Exactly solvable pieces for the spin-3/2 Heisenberg model on the pendant-spin Union Jack lattice, J = (1, 1/4, 1, 1)

Spins 3/2 sit on the infinite Union Jack lattice with one extra site hanging from every site. Its 2D cell has four sites (A, B, C, D), and A(1,0) is A shifted by (1,0) cells. Each cell's eight bonds form four symmetry classes:
class 1, J₁ = 1: A–A(1,0), A–A(0,1) (making a connected net)
class 2, J₂ = 1/4: A–B, A–B(1,0), A–B(0,−1), A–B(1,−1) (making a connected net)
class 3, J₃ = 1: A–C (to the pendant sites, making dimers)
class 4, J₄ = 1: B–D (to the pendant sites, making dimers)
H = Σ J Sᵢ·Sⱼ counts each bond once, with ħ = 1. Bound the ground-state energy per site, e.

Decimal bounds are rounded outwards (lower ones down, upper ones up). Gaps and percentages come from the printed numbers.

Let cₖ be the mean of ⟨S·S⟩ over class k. The classes have 1/2, 1, 1/4 and 1/4 bonds per site, so e = (1/2)c₁ + (1/4)c₂ + (1/4)c₃ + (1/4)c₄. An operator inequality on a small piece, averaged over its symmetry copies, constrains c₁, c₂, c₃ and c₄ in any state. Minimizing e under such constraints gives a lower bound. A piece's sites are numbered as listed, and a sum of spins shares its letter with its quantum number.

Single bonds allow −15/4 ≤ c₁, c₂, c₃, c₄ ≤ 9/4, so e ≥ −75/16, with the optimum c = (−15/4, −15/4, −15/4, −15/4).

Stars.
(a) On the two-arm star {B, A, D}, K = S₂+S₃ and T = S₁+K give S₁·K = (1/2)T(T+1) − (1/2)K(K+1) − 15/8, with minimum −6 at (K, T) = (3, 3/2) (next −9/2 at (2, 1/2), then −7/2 at (3, 5/2)). Its bonds 1–2 (class 2) and 1–3 (class 4) give c₂ + c₄ ≥ −6, which the last optimum's −15/2 violates.
(b) On the three-arm star {A, C, A(1,0), A(−1,0)}, K = S₂+S₃+S₄ and T = S₁+K give S₁·K = (1/2)T(T+1) − (1/2)K(K+1) − 15/8, with minimum −33/4 at (K, T) = (9/2, 3) (next −27/4 at (7/2, 2), then −21/4 at (5/2, 1)). Its bonds 1–3, 1–4 (class 1) and 1–2 (class 3) give 2c₁ + c₃ ≥ −33/4, which the last optimum's −45/4 violates.
By (a) and (b), e = (1/4)(c₂ + c₄) + (1/4)(2c₁ + c₃) ≥ −3/2 − 33/16 = −57/16, now at c = (−9/4, −9/4, −15/4, −15/4).

Simplices.
(c) On the triangle {A, B, A(0,1)}, T = S₁+S₂+S₃ gives S₁·S₂ + S₁·S₃ + S₂·S₃ = (1/2)T(T+1) − 45/8, with minimum −21/4 at T = 1/2 (next −15/4 at 3/2, then −5/4 at 5/2). Its bonds 1–3 (class 1) and 1–2, 2–3 (class 2) give c₁ + 2c₂ ≥ −21/4, which the last optimum's −27/4 violates.
By c₃ ≥ −15/4, c₄ ≥ −15/4, (b) and (c), e = (1/16)c₃ + (1/4)c₄ + (3/16)(2c₁ + c₃) + (1/8)(c₁ + 2c₂) ≥ −15/64 − 15/16 − 99/64 − 21/32 = −27/8, now at c = (−9/4, −3/2, −15/4, −15/4).

Complete multipartite pieces.
(d) On the square pyramid {B, A, A(−1,1), A(−1,0), A(0,1)}, K = S₂+S₃, L = S₄+S₅ and T = S₁+K+L give S₁·K + S₁·L + K·L = (1/2)T(T+1) − (1/2)L(L+1) − (1/2)K(K+1) − 15/8, with minimum −27/2 at (K, L, T) = (3, 3, 1/2) (next −12 at (3, 3, 3/2)). Its bonds 2–4, 2–5, 3–4, 3–5 (class 1) and 1–2, 1–3, 1–4, 1–5 (class 2) give 4c₁ + 4c₂ ≥ −27/2, which the last optimum's −15 violates.
By c₃ ≥ −15/4, c₄ ≥ −15/4, (b) and (d), e = (1/8)c₃ + (1/4)c₄ + (1/8)(2c₁ + c₃) + (1/16)(4c₁ + 4c₂) ≥ −15/32 − 15/16 − 33/32 − 27/32 = −105/32, now at c = (−9/4, −9/8, −15/4, −15/4).

Pieces with weighted inner bonds.
(e) On the 5-site piece {A, C, B, A(−1,0), A(0,1)}, K = S₄+S₅, L = S₃+K, M = S₂+L and T = S₁+M give 7S₁·M + 3S₃·K = (7/2)T(T+1) − (7/2)M(M+1) + (3/2)L(L+1) − (3/2)K(K+1) − 75/4, with minimum −63 at (K, L, M, T) = (3, 5/2, 4, 5/2) and (3, 7/2, 5, 7/2) (next −60 at (3, 3/2, 3, 3/2) and (3, 9/2, 6, 9/2)). Its bonds 1–4, 1–5 (class 1), 1–3, 3–4, 3–5 (class 2) and 1–2 (class 3), counted with their weights, give 14c₁ + 13c₂ + 7c₃ ≥ −63, which the last optimum's −579/8 violates.
The new optimum also rests on a piece of an earlier kind.
(f) On the five-arm star {A, C, A(1,0), A(−1,0), A(0,1), A(0,−1)}, K = S₂+…+S₆ and T = S₁+K give S₁·K = (1/2)T(T+1) − (1/2)K(K+1) − 15/8, with minimum −51/4 at (K, T) = (15/2, 6) (next −45/4 at (13/2, 5), then −39/4 at (11/2, 4)). Its bonds 1–3, 1–4, 1–5, 1–6 (class 1) and 1–2 (class 3) give 4c₁ + c₃ ≥ −51/4, which the last optimum's −51/4 just meets.
By c₃ ≥ −15/4, c₄ ≥ −15/4, (f) and (e), e = (3/52)c₃ + (1/4)c₄ + (3/52)(4c₁ + c₃) + (1/52)(14c₁ + 13c₂ + 7c₃) ≥ −45/208 − 15/16 − 153/208 − 63/52 = −645/208, now at c = (−9/4, −21/52, −15/4, −15/4).

Trial states give upper bounds.
Put C and D down and A and B up, reversing with each step along the first or second axis. Then 2 of 2, 2 of 4, 1 of 1 and 1 of 1 bonds are antiparallel, so c = (−9/4, 0, −9/4, −9/4) and e ≤ −9/4 = −2.25.
On each antiparallel bond of class 1, 3 or 4, with i up and j down, now apply exp(−2iθ SˣᵢSʸⱼ), and write s = sin θ, u = cos θ. These gates commute, and a partner of spin S shortens a site's mean spin by u^(2S). Summing 2S over a site's partners gives m = 15 (A) and 3 (B, C, D). With g = uᵐ⁻¹, a gated bond's ⟨S·S⟩ is multiplied by gᵢgⱼ + s(gᵢ + gⱼ), and any other's by u^(2S) for each partner that its ends don't share:
  c₁ = −(9/4)u²⁸ − (9/2)su¹⁴
  c₂ = 0
  c₃ = −(9/4)u¹⁶ − (9/4)su² − (9/4)su¹⁴
  c₄ = −(9/4)u⁴ − (9/2)su²
At s = 0.1, c ≈ (−2.3741, 0, −2.5086, −2.6507) and e ≤ −2.4768.
Or isolate the bonds {A, C} and {B, D}, repeated in every cell. Rotation-averaged ground states make all other bonds vanish. So e ≤ (−2 × 15/4)/4 = −15/8 = −1.875.

Each row keeps the pieces above it, except in the last column. Gaps run from the exact fractions above to the −2.4768 of the gated state, relative to its magnitude.
pieces added | inequalities kept for these pieces (the strongest for each left side) | e ≥ | gap | e ≥ from these and single bonds
single bonds | 8 | −4.6875 | 89% | −4.6875
stars | 23 | −3.5625 | 44% | −3.5625
simplices | 1 | −3.3750 | 36% | −3.9375
complete multipartite pieces | 4 | −3.2813 | 32% | −3.4688
pieces with weighted inner bonds | 129 | −3.1010 | 25% | −3.2292
The last column also rests on:
  4c₁ ≥ −12, from equal weights on the square {A, A(1,1), A(1,0), A(0,1)} (opposite corners first)
  6c₁ + 5c₂ + 3c₃ ≥ −27, from weights 3 (1–2, 1–3, 1–4, 1–5) and 1 (3–4, 3–5) on the 5-site piece {A, C, B, A(−1,0), A(0,1)}
  12c₁ − 8c₂ ≥ −36, from weights 3 (2–4, 2–5, 3–4, 3–5) and −2 (1–2, 1–3, 1–4, 1–5) on the square pyramid {B, A, A(−1,1), A(−1,0), A(0,1)}
  for simplices, e = (3/8)c₁ + (1/4)c₃ + (1/4)c₄ + (1/8)(c₁ + 2c₂) ≥ −45/32 − 15/16 − 15/16 − 21/32 = −63/16
  for complete multipartite pieces, e = (1/4)c₃ + (1/4)c₄ + (1/16)(4c₁) + (1/16)(4c₁ + 4c₂) ≥ −15/16 − 15/16 − 3/4 − 27/32 = −111/32
  for pieces with weighted inner bonds, e = (1/18)c₃ + (1/4)c₄ + (7/108)(6c₁ + 5c₂ + 3c₃) + (1/108)(12c₁ − 8c₂) ≥ −5/24 − 15/16 − 7/4 − 1/3 = −155/48
Of the inequalities kept in all rows together, 148 aren't printed above, as no bound in the table needs them.

So −3.1010 ≤ e ≤ −2.4768. The gated state leaves slack 1.2414 in c₃ ≥ −15/4, 1.0993 in c₄ ≥ −15/4, 0.7450 in (f) and 12.2024 in (e). Multiplied by 3/52, 1/4, 3/52 and 1/52, that is 11%, 44%, 7% and 38% of the gap of 0.6242. With e ≤ −2.4768, single bonds and the lettered inequalities force −3.323 ≤ c₁ ≤ −0.078; −2.586 ≤ c₂ ≤ 2.093; c₃ ≤ 0.541; c₄ ≤ −1.253.

Varying J₃ alone also uses:
  4c₁ ≥ −21/2, from equal weights on the four-arm star {A, A(1,0), A(−1,0), A(0,1), A(0,−1)}
  12c₁ + 16c₂ + 4c₄ ≥ −54, from weights 4 (1–2, 1–3, 1–4, 1–5, 1–6) and 3 (3–5, 3–6, 4–5, 4–6) on the 6-site piece {B, D, A, A(−1,1), A(−1,0), A(0,1)}
The bound is then a broken line:
J₃ | optimal c | e ≥
0 to 5/16 | (−21/8, −15/32, −9/4, −15/4) | −303/128 − (9/16)J₃
5/16 to 10/13 | (−927/380, −231/380, −1137/380, −15/4) | −351/152 − (1137/1520)J₃
10/13 to 2 | (−9/4, −21/52, −15/4, −15/4) | −225/104 − (15/16)J₃